A Lovász matrix for seven Pauli strings on four qubits

Each site has a spin ½ with Pauli matrices X, Y, Z, and a string is a product of these. Enclose the lowest eigenvalue E₀ of
  (a) H = 2Z₃ − 2Y₂Z₃ − 2Z₂Y₃ + 2Y₃X₄ + 3Z₁X₂X₄ + 3Y₁X₂X₄ − Z₁Z₂Y₄
  (b) H = Z₃ + Y₂Z₃ + Z₂Y₃ + Y₃X₄ − Z₁X₂X₄ + Y₁X₂X₄ + Z₁Z₂Y₄

Bounds are rounded outwards (lower ones down, upper ones up). Percentages come from the rounded numbers as printed.

(a) These terms anticommute:
  Z₃ with Z₂Y₃, Y₃X₄
  Y₂Z₃ with Y₃X₄, Z₁X₂X₄, Y₁X₂X₄, Z₁Z₂Y₄
  Z₂Y₃ with Z₁X₂X₄, Y₁X₂X₄
  Y₃X₄ with Z₁Z₂Y₄
  Z₁X₂X₄ with Y₁X₂X₄
  Y₁X₂X₄ with Z₁Z₂Y₄
On any set of mutually anticommuting strings P, Σ⟨P⟩² ≤ 1, because the operator Σ⟨P⟩P has the mean Σ⟨P⟩² and squares to that same number. These inequalities can be added with weights. The weighted sets
  1 × {Z₃, Z₂Y₃}
  5 × {Y₂Z₃, Z₁X₂X₄, Y₁X₂X₄}
  9 × {Z₂Y₃, Z₁X₂X₄, Y₁X₂X₄}
  6 × {Z₃, Y₃X₄}
  1 × {Y₂Z₃, Y₁X₂X₄, Z₁Z₂Y₄}
  4 × {Y₂Z₃, Y₃X₄, Z₁Z₂Y₄}
add up to 7⟨Z₃⟩² + 10⟨Y₂Z₃⟩² + 10⟨Z₂Y₃⟩² + 10⟨Y₃X₄⟩² + 14⟨Z₁X₂X₄⟩² + 15⟨Y₁X₂X₄⟩² + 5⟨Z₁Z₂Y₄⟩² ≤ 26. By Cauchy–Schwarz, with each squared coupling divided by its coefficient in that sum,
  ⟨H⟩² ≤ 26·(4/7 + 4/10 + 4/10 + 4/10 + 9/14 + 9/15 + 1/5) = 585/7,
so E₀ ≥ −9.1418.

The strings Z₂Y₃, Z₃, Y₃X₄, Y₂Z₃, Z₁X₂X₄ form an odd cycle in which only neighbours anticommute, so such sets need not be optimal. Write H = Σ hₖPₖ, in the order of H's terms. For a real symmetric N ⪰ 0, the operator Σ NₖₗPₖPₗ is a sum of squares, and the entries of anticommuting pairs drop out of it. With Nₖₗ = −3hₖhₗ for commuting pairs, take N =
  [29, 12, −3, 14, −18, −18, 6]
  [12, 14, −12, −5, −2, 0, 7]
  [−3, −12, 14, 12, −5, −7, −6]
  [14, −5, 12, 21, −18, −18, −5]
  [−18, −2, −5, −18, 26, 18, 9]
  [−18, 0, −7, −18, 18, 18, 2]
  [6, 7, −6, −5, 9, 2, 13]
It is positive semidefinite, since
  xᵀNx = (1/14)(12x₁ + 14x₂ − 12x₃ − 5x₄ − 2x₅ + 7x₇)² + (1/38)(−5x₄ + 20x₅ + 4x₆ + 19x₇)² + (1/182)(51x₁ + 26x₃ + 54x₄ − 47x₅ − 49x₆)² + (1/2990)(115x₁ + 82x₄ − 81x₅ − 111x₆)² + (7/181355)(34x₄ + 73x₅ + 83x₆)² + (1/1660)(20x₄ − x₅)² + (13/20)x₅².
All cross terms cancel in 3H² + Σ NₖₗPₖPₗ = 3·35 + 135. So H² ≤ 80 and E₀ ≥ −4√5 ≥ −8.9443.

For an upper bound, start from the uniform mixture with Z₃ = Z₁X₂X₄ = −1, Z₁Z₂Y₄ = 1. With c = cos θ and s = sin θ, U = exp(iθG/2) has U†PU = cP + i·sPG if P anticommutes with G. Apply U in turn for
  G = X₁, c₁ = 4/5, s₁ = 3/5
  G = X₃X₄, c₂ = 4/5, s₂ = 3/5
  G = Z₁Y₂Y₃X₄, c₃ = 12/13, s₃ = −5/13
  G = Z₁X₂Z₃Y₄, c₄ = 12/13, s₄ = 5/13
Only products of the fixed strings have nonzero means in the starting state, so ⟨Z₃⟩ = −c₂c₃ = −48/65, ⟨Y₂Z₃⟩ = c₁c₂s₄ = 16/65, ⟨Z₂Y₃⟩ = −c₁s₃ = 4/13, ⟨Y₃X₄⟩ = −s₂ = −3/5, ⟨Z₁X₂X₄⟩ = −c₁c₃c₄ = −576/845, ⟨Y₁X₂X₄⟩ = −s₁ = −3/5, ⟨Z₁Z₂Y₄⟩ = c₁c₂c₄ = 192/325. This gives ⟨H⟩ = 2·(−48/65) − 2·(16/65) − 2·(4/13) + 2·(−3/5) + 3·(−576/845) + 3·(−3/5) − 192/325 ≤ −8.2203.

Hence −8.9443 ≤ E₀ ≤ −8.2203, a gap of 8.8% of the trial energy's depth below the spectrum's mean (at 0). Numerically (uncertified) E₀ ≈ −8.3778, so the lower bound has 78% of the slack.

(b) The weighted sets
  2 × {Z₃, Z₂Y₃}
  1 × {Y₂Z₃, Z₁X₂X₄, Y₁X₂X₄}
  4 × {Z₂Y₃, Z₁X₂X₄, Y₁X₂X₄}
  2 × {Z₃, Y₃X₄}
  1 × {Y₂Z₃, Y₁X₂X₄, Z₁Z₂Y₄}
  4 × {Y₂Z₃, Y₃X₄, Z₁Z₂Y₄}
add up to 4⟨Z₃⟩² + 6⟨Y₂Z₃⟩² + 6⟨Z₂Y₃⟩² + 6⟨Y₃X₄⟩² + 5⟨Z₁X₂X₄⟩² + 6⟨Y₁X₂X₄⟩² + 5⟨Z₁Z₂Y₄⟩² ≤ 14. By Cauchy–Schwarz,
  ⟨H⟩² ≤ 14·(1/4 + 1/6 + 1/6 + 1/6 + 1/5 + 1/6 + 1/5) = 553/30,
so E₀ ≥ −4.2935.

With Nₖₗ = −2hₖhₗ for commuting pairs, take N =
  [4, −2, 1, 1, 2, −2, −2]
  [−2, 2, −2, 1, 0, 0, 2]
  [1, −2, 3, −2, −1, 1, −2]
  [1, 1, −2, 3, 2, −2, 1]
  [2, 0, −1, 2, 4, −2, 2]
  [−2, 0, 1, −2, −2, 2, 0]
  [−2, 2, −2, 1, 2, 0, 4]
It is positive semidefinite, since
  xᵀNx = (1/2)(−2x₁ + 2x₂ − 2x₃ + x₄ + 2x₇)² + 2(x₅ + x₇)² + (−x₁ + x₃ − x₄ − x₅ + x₆)² + (x₁ + x₄ + x₅ − x₆)² + (1/2)x₄².
All cross terms cancel in 2H² + Σ NₖₗPₖPₗ = 2·7 + 22. So H² ≤ 18 and E₀ ≥ −3√2 ≥ −4.2427.

For an upper bound, start from the uniform mixture with Z₃ = Z₁Z₂Y₄ = −1, Z₁X₂X₄ = 1. Apply U in turn for
  G = X₁, c₁ = 15/17, s₁ = −8/17
  G = X₃X₄, c₂ = 15/17, s₂ = 8/17
  G = Z₁Y₂Y₃X₄, c₃ = 15/17, s₃ = −8/17
  G = Z₁X₂Z₃Y₄, c₄ = 15/17, s₄ = 8/17
Then ⟨Z₃⟩ = −c₂c₃ = −225/289, ⟨Y₂Z₃⟩ = −c₁c₂s₄ = −1800/4913, ⟨Z₂Y₃⟩ = c₁s₃ = −120/289, ⟨Y₃X₄⟩ = −s₂ = −8/17, ⟨Z₁X₂X₄⟩ = c₁c₃c₄ = 3375/4913, ⟨Y₁X₂X₄⟩ = s₁ = −8/17, ⟨Z₁Z₂Y₄⟩ = −c₁c₂c₄ = −3375/4913. This gives ⟨H⟩ = −225/289 − 1800/4913 − 120/289 − 8/17 − 3375/4913 − 8/17 − 3375/4913 ≤ −3.8752.

Hence −4.2427 ≤ E₀ ≤ −3.8752, a gap of 9.5% of the trial energy's depth below the spectrum's mean (at 0). Numerically E₀ ≈ −3.9310, so the lower bound has 85% of the slack.